Second-order bounds on the As–H spin correlation in AsH₂⁻

AsH₂⁻ lies in the yz plane, with z pointing from As along the bisector of its two equal bonds. It has As–H = 1.55 Å and ∠HAsH = 91°. Ĥ is the Coulomb Hamiltonian of 8 electrons (28 more are frozen) in 6 orbitals: 8a₁² 4b₂² 9a₁² 4b₁² of Hartree–Fock (RHF) in aug-cc-pVDZ, and the 2 virtual combinations closest to the STO-3G space. Its rounded integrals define a finite-basis problem, not the continuum one. Energies are in Eh, with totals counted from E(RHF) = −2235.320 Eh. The Fock levels are 8a₁ −0.546 (71% on As), 4b₂ −0.252 (61% on H), 9a₁ −0.166 (75% on As), 4b₁ −0.045 (100% on As), 5b₂ 0.552 (61% on As) and 10a₁ 0.644 (54% on As). Percentages are uncertified weights of orbitals on sets of like atoms and, below, of vectors in excitations i → a of the RHF determinant (only the largest are listed).

ψ is the lowest of 37 ¹A₁ states (in C₂v), and A is the As–H spin correlation, the scalar product of the valence spins on the two atoms, averaged over the 2 such bonds. Operators are projected on these states. Atomic orbitals are the valence STO-3G functions, projected on the active orbitals and Löwdin-orthogonalized. Enclose ⟨A⟩ in ψ with a width quadratic in the error of the trial states φ: the normalized Møller–Plesset wavefunctions through a given order. A sharp floor under the second level may be used. Bounds are rounded outwards. Widths are taken from the printed bounds; other table entries, intermediate steps and diagnostics use unrounded values.

As exceptions, shares of the width and ratios quoted in the text come from the printed numbers. The bound s on the sine of φ's angle to ψ is rounded up.

On the ¹A₁ states, verified factorizations give A₋ = −1 ≤ A ≤ A₊ = 0. The second ¹A₁ level (50% 9a₁ → 10a₁), rounded down, is β = 0.465. A verified Cholesky factorization of Ĥ − β plus a rank-one term proves that only ψ lies below it (this step needs the whole matrix, and is not timed below). Let E and a be the means in φ, r = (Ĥ − E)φ, σ = ‖r‖ and f = (A − a)φ. By Temple and Eckart, the sine of φ's angle to ψ is at most s = σ/√(σ² + (β − E)²).

For x ⊥ φ, subtracting [Ĥ, |x⟩⟨φ| − |φ⟩⟨x|] from A leaves ⟨A⟩ unchanged since ψ is an eigenstate (the hypervirial theorem). In φ, the mean becomes a′ = a − 2⟨r, x⟩ and the spread ρ = ‖f − Kx‖, where K is Ĥ − E projected off φ. Splitting ψ along and across φ then puts ⟨A⟩ between a′ ∓ 2sρ + s²(A∓ − a′ ∓ 2σ‖x‖), and solving Kx ≈ f removes the term linear in s.

Order 3 has E = −0.0309 and σ = 0.01080, so s = 0.01080/√(0.01080² + 0.4959²) ≈ 0.0218. It has a = −0.445554, ‖f‖ = 0.3644 and ⟨r, f⟩ = 0.00265. On f, K has mean 1.0054 and root mean square 1.0387, so the best multiple is x = (1.0054/1.0387²) f = 0.932 f, with ρ = 0.3644×√(1 − (1.0054/1.0387)²) ≈ 0.0915. With x minimizing ρ among m vectors f, Kf, …:
m | ms | ρ | ‖x‖ | a′ | 2sρ | lower | upper
0 | – | 0.364 | 0 | −0.445554 | 0.0159 | −0.462 | −0.429
1 | 0.3 | 0.0915 | 0.340 | −0.450497 | 0.00398 | −0.4548 | −0.4462
2 | 0.9 | 0.0280 | 0.388 | −0.450958 | 0.00122 | −0.4525 | −0.4495
4 | 1 | 0.00474 | 0.399 | −0.450941 | 0.000207 | −0.45142 | −0.45051
8 | 2 | 0.000141 | 0.400 | −0.450970 | 6.15×10⁻⁶ | −0.45125 | −0.45074

At m = 8 the bounds are −0.450970 − 6.15×10⁻⁶ − 0.000474×(0.549 + 0.0086) and −0.450970 + 6.15×10⁻⁶ + 0.000474×(0.451 + 0.0086). The two terms in ρ are then 2.4% of the width, against 96% at m = 0. The last x is 31% 4b₂² → 5b₂², 19% 4b₂ 9a₁ → 5b₂ 10a₁ and 12% 8a₁ 4b₂ → 5b₂ 10a₁, and its largest contributions to a′ − a are −0.0015 (4b₂ 9a₁ → 5b₂ 10a₁), −0.0014 (4b₂² → 5b₂²) and −0.00075 (8a₁ 4b₂ → 5b₂ 10a₁).

Diagonalization gives −0.4509902, from which these errors are counted. Each row uses the first m within 15% of its best width, and the last column divides its width by 0.0857, the distance from RHF's −0.3653 to the uncertified true −0.4510 (A₋ or A₊ marks a bound no better than that):
φ | dimension | σ | s | error of a | of the last a′ | width at m = 0 | m used | lower | upper | relative width
RHF | 1 | 0.189 | 0.376 | 0.086 | −0.0029 | 0.66 | 4 | −0.56 | −0.36 | 2.3
order 1 | 18 | 0.0662 | 0.134 | 0.034 | 0.00010 | 0.22 | 8 | −0.462 | −0.441 | 0.25
order 2 | 37 | 0.0262 | 0.0529 | 0.014 | 7.3×10⁻⁵ | 0.081 | 8 | −0.4526 | −0.4495 | 0.036
order 3 | 37 | 0.0108 | 0.0218 | 0.0054 | 2.0×10⁻⁵ | 0.033 | 8 | −0.45125 | −0.45074 | 0.0060
order 4 | 37 | 0.00452 | 0.00911 | 0.0022 | 4.3×10⁻⁶ | 0.014 | 8 | −0.451035 | −0.450945 | 0.0011
order 6 | 37 | 0.000803 | 0.00162 | 0.00034 | 1.6×10⁻⁷ | 0.0025 | 16 | −0.4509915 | −0.4509888 | 3.2×10⁻⁵

From order 1 to order 6, s falls 83-fold, the plain width 88-fold and the corrected one 7800-fold. The RHF value, −0.36530947, is first excluded by order 1, and order 6 proves that correlation in this space lowers ⟨A⟩ by 0.0856793 to 0.0856821. ⟨A⟩ is negative, as RHF is the first to prove.

Changing As–H from 1.55 Å, with new orbitals, order 6 gives:
As–H | RHF | range | s | m | ρ | a′ | lower | upper
1.30 Å | −0.37 | [−1, 0] | 0.00065 | 16 | 8.5×10⁻⁹ | −0.4341880 | −0.4341883 | −0.4341878
1.80 Å | −0.357 | [−1, 0] | 0.0035 | 16 | 3.0×10⁻⁸ | −0.468371 | −0.468378 | −0.468364
2.10 Å | −0.342 | [−1, 0] | 0.0071 | 8 | 0.00020 | −0.484814 | −0.484843 | −0.484786
2.50 Å | −0.317 | [−1, 0] | 0.014 | 8 | 0.00034 | −0.49629 | −0.49640 | −0.49617

So ⟨A⟩ falls at each step from 1.30 Å to 2.50 Å.